Hooke's atom, between two solvable couplings

Two electrons in ℝ³ have H = ½(p₁² + p₂² + r₁² + r₂²) + V in oscillator units, with V = 6/r at distance r. In atomic units that is ω = 1/36. E is the lowest level with relative angular momentum 0 (a singlet) and an unexcited centre of mass.

Bounds are rounded outwards (lower ones down, upper ones up), and λ's fraction of the way between the solvable couplings is rounded down. Relative errors come from the printed numbers.

Write the state as f(r) times the free exp(−r²/4). On f, H = 3 + K + V, and means ⟨…⟩ have the weight r² exp(−r²/2). Here Krᵏ = k rᵏ − k(k + 1) rᵏ⁻². With V = λ/r and ε = E − 3, f = Σcₖrᵏ needs k(k + 1)cₖ = λcₖ₋₁ + (k − 2 − ε)cₖ₋₂, with c₀ = 1.

To end at degree 3 the series needs ε = 3, and then c₁ = (1/2)λ, c₂ = −1/2 + (1/12)λ², c₃ = −(1/8)λ + (1/144)λ³ and c₄ = 1/40 − (1/96)λ² + (1/2880)λ⁴. The largest zero of c₄, λ² = 15 + √153, λ ≈ 5.23157, gives the nodeless ground state f ≈ 1 + 2.616r + 1.781r² + 0.3404r³.

To end at degree 4 the series needs ε = 4, and then c₁ = (1/2)λ, c₂ = −2/3 + (1/12)λ², c₃ = −(13/72)λ + (1/144)λ³, c₄ = 1/15 − (5/288)λ² + (1/2880)λ⁴ and c₅ = (89/10800)λ − (7/8640)λ³ + (1/86400)λ⁵. The largest zero of c₅, λ² = 35 + √513, λ ≈ 7.59273, gives likewise f ≈ 1 + 3.796r + 4.137r² + 1.669r³ + 0.2198r⁴.

ε(λ) is concave, being a minimum of linear functions, and λ = 6 lies at least 0.32544 of the way from 5.23157 to 7.59273, so ε ≥ 3 + 0.32544 ≥ 3.325. The two exact states, used as trial states, give the tangents 3 + 0.76843 × 0.45039 ≤ 3.3461 and 4 − 1.59273 × 0.40043 ≤ 3.3623, whose slopes are their means of 1/r. The chord can be rescaled. Give the first problem 0.69 of the relative kinetic energy and 0.598 of the trap, and the second the rest. They use 5.23157(0.69³ × 0.598)^¼ + 7.59273(0.31³ × 0.402)^¼ ≈ 5.9947 of λ, so ε ≥ (9/2)√(0.69 × 0.598) + (11/2)√(0.31 × 0.402) − 3/2 ≥ 3.3321.

At λ = 6 itself, take ε = 3.31, the best from a scan, and stop at degree 4, working with exact coefficients and rounding only for display:
f ≈ 1 + 3r + 2.4483r² + 0.64667r³ + 0.033634r⁴
(K + V − 3.31)f ≈ 0.001338r³ + 0.02321r⁴.
Both are positive, so Barta gives ε ≥ 3.31.
With 3.471 and degree 3:
f ≈ 1 + 3r + 2.4215r² + 0.593r³
(K + V − 3.471)f ≈ −0.004027r² − 0.2793r³.
Their signs differ everywhere, so the mean energy is lower and ε ≤ 3.471.

⟨Krᵏ⟩ = 0 and ⟨r⟩ = μ = 2√(2/π) ≈ 1.595769 give ⟨r²⟩ = 3, ⟨r³⟩ = 4μ, ⟨r⁴⟩ = 15, ⟨r⁵⟩ = 24μ, ⟨r⁶⟩ = 105, ⟨r⁷⟩ = 192μ and ⟨r⁸⟩ = 945. So Barta's unrounded f has ⟨f²⟩ ≈ 508.01, mean 3.31 + 0.02876970 and variance 0.00021202. The series ends at degree 5 with one change of sign at λ ≈ 5.693, where the second level is therefore at least 5, and it rises with λ, so Temple subtracts 0.00021202/(5 − 3.33876970).

Against the estimate ε ≈ 3.33865157 from 14 powers:
method | ε | relative error
chord | ≥ 3.325 | 0.41%
rescaled chord | ≥ 3.3321 | 0.20%
series of degree 4 | ≥ 3.31 | 0.86%
Temple | ≥ 3.3386420 | 0.00029%
better tangent | ≤ 3.3461 | 0.22%
series of degree 3 | ≤ 3.471 | 4.0%
mean of Barta's f | ≤ 3.33877 | 0.0035%
Hence 6.3386420 ≤ E ≤ 6.33877.